The mixture A₅B₄C₂ in a two-dimensional trap, with Gaussian forces

Five bosons A of mass 2, four bosons B of mass 1 and two bosons C of mass 3 move in ℝ², each with p²/2m + ½mx² (ħ = ω = 1). A pair at distance r has V = 0 for AA, V = 0.8 exp(−r²/2.25) for AB, V = −0.4 exp(−r²/2.25) for AC, V = 0 for BB, V = −0.8 exp(−r²/2.25) for BC and V = 0.2 exp(−r²/2.25) for CC. E is the ground-state energy.

Bounds, including those on the pairs' levels, are rounded outwards (lower ones down, upper ones up); a tiny safety margin can shift even round values. The gap and percentages come from the printed numbers.

The total mass is 10 + 4 + 6 = 20. Post's identity makes H − 1 a sum of pair terms ½wp² + ½kr² + V, with k = mm′/20 and w = (m + m′)²/(20mm′). Bazley's projection certifies their levels.
pair | number | k | w | √(wk) | first order | level ≥
AA | 10 | 1/5 | 1/5 | 0.2000 | 0.2000 + 0 | 0.1999
AB | 20 | 1/10 | 9/40 | 0.1500 | 0.1500 + 0.4800 | 0.4625
AC | 10 | 3/10 | 5/24 | 0.2500 | 0.2500 − 0.2919 | −0.0529
BB | 6 | 1/20 | 1/5 | 0.1000 | 0.1000 + 0 | 0.0999
BC | 8 | 3/20 | 4/15 | 0.2000 | 0.2000 − 0.5023 | −0.3682
CC | 1 | 9/20 | 1/5 | 0.3000 | 0.3000 + 0.1543 | 0.4519
So E ≥ 1 + 10 × 0.1999 + 20 × 0.4625 − 10 × 0.0529 + 6 × 0.0999 − 8 × 0.3682 + 0.4519 = 9.8257.

The internal kinetic energy of A₅, B₄ and C₂ can be reshared, since any normalized mix of pᵢ − P/N, pⱼ − P′/N′ and two species' relative momentum is conjugate to r, with P and P′ their total momenta. A share s from N bosons of total mass M gives like pairs w = 4s/M, and n unlike pairs √w = Σ√(s(N − 1)²/Mn) + √((M + M′)²/20MM′n). A gives 0.44 (was 1/2) to AA, 0.11 (was 1/5) to AB and 0.45 (was 3/10) to AC; B gives 0.21 (was 1/2) to AB, 0.13 (was 1/5) to BB and 0.66 (was 3/10) to BC; C gives 0.49 (was 1/2) to AC, 0.38 (was 1/5) to BC and 0.13 (was 3/10) to CC (0.85 s to optimize).
pair | w, rounded down | √(wk) | first order | level ≥
AA | 0.44 × 2/5 ≥ 0.17600 | 0.1876 | 0.1876 + 0 | 0.1876
AB | [√(0.11 × 2/25) + √(0.21 × 9/80) + √(49/4000)]² ≥ 0.12830 | 0.1133 | 0.1133 + 0.5321 | 0.4349
AC | [√(0.45 × 4/25) + √(0.49 × 1/60) + √(8/375)]² ≥ 0.25477 | 0.2765 | 0.2765 − 0.2838 | −0.0184
BB | 0.13 × 1 ≥ 0.13000 | 0.08062 | 0.0806 + 0 | 0.0806
BC | [√(0.66 × 9/32) + √(0.38 × 1/48) + √(5/192)]² ≥ 0.46402 | 0.2638 | 0.2638 − 0.4490 | −0.2488
CC | 0.13 × 2/3 ≥ 0.086666 | 0.1975 | 0.1975 + 0.1674 | 0.3627
Now E ≥ 1 + 10 × 0.1876 + 20 × 0.4349 − 10 × 0.0184 + 6 × 0.0806 − 8 × 0.2488 + 0.3627 = 10.2459.

From above take exp(−½Σar²), with a = 0.23 for AA, −0.012 for AB, 0.36 for AC, 0.078 for BB, 0.26 for BC and 0.43 for CC. A pair has ⟨r²⟩ = R and ⟨exp(−r²/2.25)⟩ = (1 + R/2.25)^(−1), where R is its resistance in a network of conductances a. Modes within A have stiffness 5 × 0.23 − 4 × 0.012 + 2 × 0.36 = 1.822, within B have stiffness −5 × 0.012 + 4 × 0.078 + 2 × 0.26 = 0.772 and within C have stiffness 5 × 0.36 + 4 × 0.26 + 2 × 0.43 = 3.7. Energies are rounded up.
pair | R | (1/2)a(1/m + 1/m′) | (1/2)kR | ⟨V⟩ | all such pairs
AA | 2/1.822 ≈ 1.098 | 0.1150 | 0.1098 | 0 | 2.2480
AB | (4/5)/1.822 + (3/4)/0.772 + 1/1.078 ≈ 2.338 | −0.0090 | 0.1169 | 0.3924 | 10.0060
AC | (4/5)/1.822 + (1/2)/3.7 + 1/3.329 ≈ 0.8746 | 0.1500 | 0.1312 | −0.2880 | −0.0680
BB | 2/0.772 ≈ 2.591 | 0.0780 | 0.0648 | 0 | 0.8568
BC | (3/4)/0.772 + (1/2)/3.7 + 1/1.823 ≈ 1.655 | 0.1734 | 0.1242 | −0.4609 | −1.3064
CC | 2/3.7 ≈ 0.5405 | 0.1434 | 0.1217 | 0.1613 | 0.4264
With the centre of mass, E ≤ 13.1628.

So 10.2459 ≤ E ≤ 13.1628. The gap 2.9169 is 20% of the trial state's Σ|⟨V⟩| = 14.6, and resharing closed 13% of Post's. Gaussians of the unrounded widths overshoot the reshared levels by totals of 0.0237 for AA, 2.0368 for AB, 0.0724 for AC, 0.0557 for BB, 0.4181 for BC and 0.0005 for CC, leaving 0.3097 for the trial state's extra kinetic energy and rounding. Whether E is above the free 11 stays open.

Changing only AB gives:
V for AB | A's share to AB | Post | reshared | upper
−0.8 exp(−r²/2.25) | 0.48 | −7.747 | −7.217 | −7.144
0.4 exp(−r²/2.25) | 0.057 | 7.555 | 8.154 | 8.843
1.6 exp(−r²/2.25) | 0.17 | 11.997 | 12.272 | 19.805